The monomer–dimer gas on a three-dimensional net with coordination 5

The infinite net has sites A, B, C and D in each cell (r₁,r₂,r₃). The bonds are A–B, A–C, A–C(0,0,−1), A–D(1,0,0), A–D(1,0,−1), B–C(0,1,0), B–C(0,1,−1), B–D, B–D(0,0,−1), C–D and their translates, where a bare letter means cell 0. Dimers cover bonds, no two sharing a site, with activity z = 1/2. Bound the pressure p = lim (ln Z)/N per site.

Bounds are rounded outwards (lower ones down, upper ones up). Gaps and percentages come from the printed numbers.

By Heilmann–Lieb the matching polynomial's roots are real, with squares x ≤ 4(5 − 1) = 16. So p is the mean of g(x) = ½ ln(1 + (1/2)x), whose derivatives alternate in sign. By Godsil, ⟨xᵏ⟩ counts closed walks of length 2k on the tree of self-avoiding paths.

From any site, the paths of 1, 2, … steps number 5, 20, 80, 308, 1196, and the closed walks of 2, 4, … steps 5, 5² + 5×4 = 45, 5³ + 2×5×20 + 5×4² + 80 = 485, then 5713 and 70965.
With six rings of 4 bonds per cell, the mean first departs from that on the tree of all non-reversing paths at k = 4: 5725 − 8×6/4 = 5713.

For k = 0, 1, …, the moments mₖ = ⟨xᵏ⟩ begin 1, 5, 45, 485, 5713, 70965, 913221, 12052353. The means of (16 − x)xᵏ begin 11, 35, 235, 2047, 20443, 222219.

A Gauss, Radau or Lobatto rule replaces the spectrum by a few weighted nodes with the same moments up to order K, fixing none, one or both ends of x's range as nodes. The others are the roots of a polynomial that is orthogonal under the weight which vanishes at those ends. The rule integrates a Hermite interpolant of g, whose remainder has one sign, so rules with a node at 0 give lower bounds and the others upper bounds.
K = 1: Lobatto gives (11/16) g(0) + (5/16) g(16), so p ≥ 0.343.
   Gauss gives g(5), so p ≤ 0.627.
K = 2: Radau gives (4/9) g(0) + (5/9) g(9), so p ≥ 0.473.
   Radau gives (121/141) g(35/11) + (20/141) g(16) ≈ 0.4085 + 0.1558, so p ≤ 0.565.
K = 3: Lobatto gives (17/47) g(0) + (343/611) g(47/7) + (1/13) g(16) ≈ 0 + 0.4131 + 0.0845, so p ≥ 0.497.
   Gauss, from the roots of x² − 13x + 20, gives 0.6590 g((13 − √89)/2) + 0.3410 g((13 + √89)/2) ≈ 0.210 + 0.322, so p ≤ 0.532.
K = 4: Radau, from the roots of 20x² − 337x + 1093, gives (308/1093) g(0) + 0.4891 g(4.384) + 0.22908 g(12.466) ≈ 0 + 0.2838 + 0.2266, so p ≥ 0.510.
   Radau, from the roots of 340x² − 3573x + 4105, gives 0.5714 g(1.313) + 0.3833 g(9.196) + 0.04532 g(16) ≈ 0.1442 + 0.3301 + 0.0498, so p ≤ 0.525.
K = 5: Lobatto, from the roots of 4105x² − 58615x + 153474, gives 0.2449 g(0) + 0.450455 g(3.45370) + 0.276362 g(10.8252) + 0.028287 g(16) ≈ 0 + 0.225936 + 0.256777 + 0.031076, so p ≥ 0.5137.
   Gauss, from the roots of 385x³ − 7995x² + 40641x − 30155, gives 0.4719 g(0.8917) + 0.3652 g(6.634) + 0.1629 g(13.24) ≈ 0.0870 + 0.2671 + 0.1654, so p ≤ 0.5195.
K = 6: Radau, from the roots of 30155x³ − 741905x² + 5132725x − 8684843, gives 0.2052 g(0) + 0.3925 g(2.509) + 0.2809 g(8.352) + 0.12144 g(13.742) ≈ 0 + 0.1595 + 0.2309 + 0.1253, so p ≥ 0.5157.
   Radau, from the roots of 150341x³ − 2728639x² + 11736219x − 7025957, gives 0.42212 g(0.7118) + 0.35304 g(5.499) + 0.20666 g(11.94) + 0.018178 g(16) ≈ 0.0643 + 0.2333 + 0.2006 + 0.0200, so p ≤ 0.5182.

Gaps are relative to the last row's midpoint, p ≈ 0.517, and some odd K are skipped.
K | p ≥ | p ≤ | gap/p
6 | 0.5157 | 0.5182 | 0.48%
7 | 0.5163 | 0.5174 | 0.21%
8 | 0.51665 | 0.51712 | 0.091%
10 | 0.516828 | 0.516921 | 0.018%
12 | 0.516862 | 0.516882 | 0.0039%
These rules and 12 exact moments took 1 s. The Mayer series begins 5/4 − 45/16 + 485/48 − 5713/128 ≈ −36.09, with growing terms. At K = 8, knowing only x ≤ 32 gives p ≤ 0.51725, and having no ceiling p ≤ 0.51736, which multiply the gap by 1.3 and 1.5.

The covered share of the sites is ρ = ⟨zx/(1 + zx)⟩. Its derivatives in x alternate too, and the rules without the top node are Padé approximants. These are the first few.
ρ ≤ 5z/(1 + 5z) ≤ 0.7143
ρ ≥ 5z/(1 + 9z) ≥ 0.4545
ρ ≤ (5z + 20z²)/(1 + 13z + 20z²) = 0.6000
ρ ≥ (100z + 785z²)/(20 + 337z + 1093z²) ≥ 0.5332
ρ ≤ (1925z + 22650z² + 30155z³)/(385 + 7995z + 40641z² + 30155z³) ≤ 0.5677
K = 12 gives 0.55659 ≤ ρ ≤ 0.55677. The Bethe approximation, which ignores rings, gives p ≈ 0.51647, and that lies 0.076% of p below the lower bound. As z → ∞, the upper rule for ½⟨ln x⟩ puts the entropy of close-packed dimers at most 0.4459 per site, where the Brègman–Kahn–Lovász bound ln(5!)/10 is 0.4788.